The best order of 6 unequal parallel dipoles in a quartic well

6 classical particles move on the x axis: 2 of kind A (moment q = 1, trap energy 0.25x⁴), 2 of kind B (moment q = 2, trap energy 0.5x⁴) and 2 of kind C (moment q = 9, trap energy 2.25x⁴). A pair at distance r adds qq′/r³. Find the order in the ground state, and enclose its energy E₀.

Bounds, including the cost of other orders, are rounded outwards (lower ones down, upper ones up), and the closest rival's energy down and its slack up. Percentages come from the printed bounds.

In a fixed order each pair energy is convex in x′ − x, so it lies above its tangent at trial positions, a constant force 3qq′/r⁴. The particles then decouple. With G the net force on one from the others, minimizing qx⁴/4 − Gx gives E ≥ E_trial − Σ [qx⁴/4 − Gx + ¾(G⁴/q)^(1/3)] for that whole order. Take ABCBCA at −2.75, −1.99, −0.86, 0.28, 1.42, 2.55. For each later particle, a row gives the distance, the pair energy and the force on that particle.
A₁ | 0.76, 4.5561, 17.984 | 1.89, 1.3331, 2.116 | 3.03, 0.0719, 0.071 | 4.17, 0.1241, 0.089 | 5.3, 0.0067, 0.004
B₂ | 1.13, 12.4749, 33.119 | 2.27, 0.342, 0.452 | 3.41, 0.454, 0.399 | 4.54, 0.0214, 0.014
C₃ | 1.14, 12.1495, 31.972 | 2.28, 6.8341, 8.992 | 3.41, 0.227, 0.2
B₄ | 1.14, 12.1495, 31.972 | 2.27, 0.171, 0.226
C₅ | 1.13, 6.2375, 16.56
particle | G | qx³ | slack
A₁ | −20.264 | −20.797 | 0.0063
B₂ | −16 | −15.761 | 0.0012
C₃ | −5.929 | −5.725 | 0.0010
B₄ | 0.297 | 0.044 | 0.038
C₅ | 24.892 | 25.77 | 0.0071
A₆ | 17.004 | 16.581 | 0.0046
The rows' pair energies sum to 6.0919 + 13.2923 + 19.2106 + 12.3205 + 6.2375, and the trap adds 43.0917. The minimum for ABCBCA is therefore in [100.186, 100.245].

trial for ABCBCA | lower | upper | gap/E₀
equal spacing 1.1 from −2.95, matched to the equilibrium | 85 | 105 | 20%
equilibrium rounded to 0.1 | 73 | 101 | 28%
equilibrium rounded to 0.01 | 100.186 | 100.245 | 0.059%
equilibrium rounded to 0.001 | 100.2396 | 100.2410 | 0.0014%

The closest rival, AACBCB, taken at −2.753, −2.106, −1.095, 0.045, 1.185, 2.383, has the unbalanced forces −0.047, 0.091, −0.1, −0.024, 0.115, −0.055, so it can't go below its energy less its slack, 100.521 − 0.006 = 100.515. Certifying all 48 orders (up to reflection) at their equilibria, in interval arithmetic, took 0.1 s. The table has the lowest 14 and the highest two.
rank | order | spacings | E, at least
1 | ABCBCA | 0.76, 1.13, 1.14, 1.14, 1.14 | 100.2409
2 | AACBCB | 0.65, 1.01, 1.14, 1.14, 1.20 | 100.521
3 | ABCCBA | 0.76, 1.15, 1.60, 1.15, 0.76 | 100.667
4 | ABCACB | 0.76, 1.13, 1.01, 1.01, 1.20 | 100.775
5 | ACBCAB | 1.13, 1.13, 1.13, 0.97, 0.70 | 102.51
6 | ACACBB | 1.13, 1.00, 1.00, 1.11, 0.82 | 102.80
7 | ABCCAB | 0.76, 1.14, 1.59, 0.99, 0.71 | 102.81
8 | AACCBB | 0.65, 1.02, 1.59, 1.12, 0.82 | 102.81
9 | ACBBCA | 1.12, 1.09, 0.77, 1.09, 1.12 | 102.91
10 | BACACB | 0.70, 0.98, 1.01, 1.01, 1.20 | 103.02
11 | ACBACB | 1.12, 1.09, 0.67, 0.95, 1.18 | 103.69
12 | ACABCB | 1.12, 0.95, 0.67, 1.09, 1.18 | 103.71
13 | ABBCCA | 0.74, 0.78, 1.11, 1.57, 1.14 | 104.00
14 | AABCCB | 0.62, 0.68, 1.11, 1.58, 1.20 | 104.42
47 | CAABBC | 0.88, 0.52, 0.60, 0.71, 1.02 | 127.86
48 | CBAABC | 1.01, 0.60, 0.51, 0.60, 1.01 | 129.24
The first equilibrium's energy is at most 100.2410. So 100.2409 ≤ E₀ ≤ 100.2410, and the ground state is ABCBCA. Any inequivalent order costs at least 0.28 more, about 0.28% of E₀.